Bose–Bose mixture on the kagome lattice at filling 1/2 + 1/2

Each site of the infinite kagome lattice (corner-sharing triangles) holds any number of bosons a and b, with n = n_a + n_b. A site has 4 neighbours.
H = −Σ_⟨ij⟩ K_ij + Σ u_i, with K_ij = a_i†a_j + ½b_i†b_j + h.c. and u = 20n_a(n_a − 1) + 20n_b(n_b − 1) + 20n_a n_b.
Bound e, the lowest energy per site at mean density ⟨n_a⟩ = 1/2 and ⟨n_b⟩ = 1/2.

Bounds and percentage ranges are rounded outwards (lower ends down, upper ends up). Gaps and other percentages come from the printed numbers.

Anderson's bound writes H as a sum of overlapping cluster Hamiltonians h, each at least its lowest level. A chemical potential handles the density: replacing u by v = u − 1.07n_a − 2.34n_b shifts e by −1.705. Each h conserves N = Σ n, so small N can be diagonalized (levels at or near the minimum are rounded down, to certified floors). For the tail of large N, h is bounded by a sum of one-site floors, since K_ij ≤ κ_i + κ_j with κ = n_a + ½n_b, and minimizing over the composition gives u ≥ 15n² − 20n. Of the coefficients of n_a and n_b, the lower is used for n.
A bond has h = −K₁₂ + ¼(v₁ + v₂). On |a, b⟩, |ab, 0⟩ (symmetrized) it is [−0.8525, −3/2; −3/2, 4.1475]. For N = 0…2 the lowest levels, with their (N_a, N_b), are 0, −1.268 (1, 0), −1.2691 (0, 2). For whole n the floor is 3.75n² − 6.2675n ≥ 5n − 7.535 on each end, so h ≥ 5N − 15.07, which is at least −0.07 from N = 3 on. So e ≥ 1.705 + 2 × (−1.2691) ≥ −0.834.

For the star of bonds around a site, let h be 0.81u − 8.03n_a − 8.14n_b at the centre, plus the mean of 0.19u − 0.32n_a − 0.46n_b − 2K over its 4 neighbours. For N = 0…7 the lowest levels, with their (N_a, N_b), are 0, −8.171 (0, 1), −8.454 (1, 1), −8.644 (2, 1), −8.7372 (3, 1), −8.7371 (3, 2), −8.054 (2, 4), −7.284 (3, 4), and none is below −6.403 from there to N = 12. For whole n the floor is 12.15n² − 26.23n ≥ 3n − 17.08 on the centre and 0.7125n² − 1.53n ≥ 3n − 7.1775 on each of 4 tips, so h ≥ 3N − 45.79, which is at least −6.79 from N = 13 on. The stars add up to H with u replaced by u − 8.35n_a − 8.6n_b, so e ≥ 8.475 − 8.7372 ≥ −0.263.

Trial states bound e from above. The best Gutzwiller product of one-site states that was found has n = 1. On-site energy 0 and hopping 0 give e ≤ 0.000. Products of clusters of 2 sites, holding 1/4 of the bonds, give −0.055. Those of 3 sites, holding 1/2 of the bonds, give −0.104.

In the table, a cluster's bonds first have equal weights within a class, each with its share of its ends. Then each u, n_a, n_b and bond gets its own weight. The chemical potential is optimized for every entry. Sectors up to the listed N are certified one by one, on symmetric states, which hold the lowest level by Perron–Frobenius. A star's rim is the bonds among its tips. Gaps from the reweighted bounds to −0.104 are relative to T = 0.217, the size of the hopping energy in the cluster product.
clusters | sites | N ≤ | states in the largest sector | e ≥ (equal) | e ≥ (reweighted) | gap | seconds
bonds | 2 | 18 | 50 | −0.831 | −0.831 | 335% | 0.7
pairs of adjacent bonds | 3 | 6 | 52 | −0.517 | −0.463 | 165% | 0.3
triangles | 3 | 6 | 19 | −0.444 | −0.444 | 157% | 0.09
stars | 5 | 11 | 1572 | −0.318 | −0.262 | 73% | 5
stars with their rims | 5 | 11 | 3756 | −0.337 | −0.262 | 73% | 8

Once averaged over the lattice's symmetries, a state has the same ⟨n⟩, ⟨u⟩ and ⟨K⟩ throughout each class, and reweighting exploits that. The optimum of the equally weighted stars with their rims has these uncertified averages:
part | averages | its best share of the class's u or K
α: 1 site of degree 4 | ⟨n⟩ = 1.00, ⟨u⟩ = 0.413 | 0.80
β: 4 sites of degree 2 | ⟨n⟩ = 1.00, ⟨u⟩ = 0.355 | 0.20
4 bonds α–β | ⟨K⟩ = 0.31 | 0.99
2 bonds β–β | ⟨K⟩ = 0.45 | 0.01
After reweighting, ⟨u⟩ = 0.332 on sites and ⟨K⟩ = 0.30 on bonds. Leaving the weights of n, of u or of the bonds unoptimized gives −0.306, −0.322 or −0.335. With all weights free, also making equivalent sites agree on every P(n) up to n = 4 gives −0.259. At the reweighted optimum (−0.262) the 5-site cluster has N = 5, and P(n) ≈ 0.016, 0.969, 0.015, <0.001, … on a site of degree 4, against 0.005, 0.990, 0.005, <0.001, … in the cluster product. Thus −0.259 ≤ e ≤ −0.104, and the Gutzwiller bound is too high by 47% to 120% of T.

With the hopping scaled by s, using reweighted stars:
s | e ≥ | Gutzwiller e ≤
1/4 | −0.014 (limited by the tail) | 0.000
1/2 | −0.058 | 0.000
3/4 | −0.138 | 0.000
5/4 | −0.437 | 0.000
3/2 | −0.668 | −0.013
2 | −1.300 | −0.396
As e is concave in s, the true hopping energy at s = 1 is at least (−0.668 + 0.104)/0.5 = −1.128 and at most (−0.104 + 0.014)/0.75 = −0.12.